Ising star of seven spins with a mode that reaches one spin

With Pauli matrices X, Y, Z, and no cut-off on the quanta, whose energy is the unit,
H = h + a†a + gV(a + a†), g = 2,
h = 0.5(X₁ + X₂ + X₃ + X₄ + X₅ + X₆ + X₇) − 0.5(Z₁Z₂ + Z₁Z₃ + Z₁Z₄ + Z₁Z₅ + Z₁Z₆ + Z₁Z₇),
V = Z₇.
Enclose the lowest energy E.

Bounds are rounded outwards (lower ones down, upper ones up). Gaps come from the printed numbers.

h has the lowest level −4.374. With |A|² = A†A, dropping |a + gV|² leaves h − 4V² ≥ −8.374, where
V² = 1.
The bound ignores the commutators
C = [h, V] = −iY₇,
D = [V, C] = −2X₇,
C†C = 1.

Eigenstates have ⟨[H, Va]⟩ = ⟨(C − V)a − gV²⟩ = 0. Adding cg times this and its adjoint turns the square into |a + g(1 − c)V − gcC|², and leaves h − g²[(1 + c²)V² − c(1 − c)D + c²C†C]. Its lowest level, a lower bound on E for any c, is at least −8.263 at c = 0.02, −8.219 at 0.03, −8.157 at 0.05, −8.264 at 0.1 and −8.570 at 0.15 (near the best of eleven values tried, 40 ms in all). For c = 0.05 the operator is
h − 4.01V² + 0.19D − 0.01C†C = −4.02 + 0.5(X₁ + X₂ + X₃ + X₄ + X₅ + X₆) + 0.12X₇ − 0.5(Z₁Z₂ + Z₁Z₃ + Z₁Z₄ + Z₁Z₅ + Z₁Z₆ + Z₁Z₇).

The adiabatic bound works with the coordinate q = (a + a†)/2 instead. The zero-point energy of an oscillator of frequency κ gives a†a ≥ (1 − κ²)q² − (1 − κ)/2, and what is left can be minimized at each q. The lowest level of h + 4qV is concave in q, so it lies above its chords, and its slope is at most 4 in size. At q = 0, ±0.4, …, ±2.4 it is at least −4.374, −5.761, −7.335, −8.925, −10.52, −12.116, −13.714. With κ = 0.05 the worst piece is −4.126 − 3.995q + 0.9975q² − 0.475, at q ≈ 2.003, so E ≥ −8.602. A finer and wider grid gives −8.601 at κ = 0.05, and a coherent state at q = 2 gives E ≤ −8.115.

Ritz gives −5.744 with 1 quantum, −6.580 with 2, −7.494 with 4, −8.055 with 8 and −8.116686 with 16. From below, E ≥ x if every 128×128 pivot Fₙ = h + n − x − (n + 1)g²VFₙ₊₁⁻¹V is positive, where a completed square shows Fₙ ≥ n/2 for large n. With that and Ritz at 37 quanta, E is in [−8.1166976, −8.1166975] (0.5 s). Relative to the shift from h's level (≈ 3.74) the gaps are 6.9% (square), 1.1% (commutator) and 13% (adiabatic).

uncertified means | h | D
lowest level at c = 0 | −4.37 | 1.56
at c = 0.05 | −4.29 | 0.80
Ritz state, with ⟨a†a⟩ ≈ 4.0 | −4.13 | 0.13

As g varies, with the lower bounds on the left:
g | square | commutator (c) | adiabatic (κ) | E | coherent state
0.5 | −4.624 | −4.584 (0.2) | −4.790 (0.55) | [−4.547, −4.546] | −4.478
1 | −5.374 | −5.243 (0.15) | −5.591 (0.25) | [−5.177, −5.176] | −5.151
1.5 | −6.624 | −6.422 (0.1) | −6.849 (0.1) | [−6.381, −6.380] | −6.376
2 | −8.374 | −8.157 (0.05) | −8.601 (0.05) | [−8.117, −8.116] | −8.115
3 | −13.374 | −13.123 (0.03) | −13.606 (0.05) | [−13.108, −13.107] | −13.107
4 | −20.374 | −20.153 (0.02) | −20.605 (0) | [−20.105, −20.104] | −20.104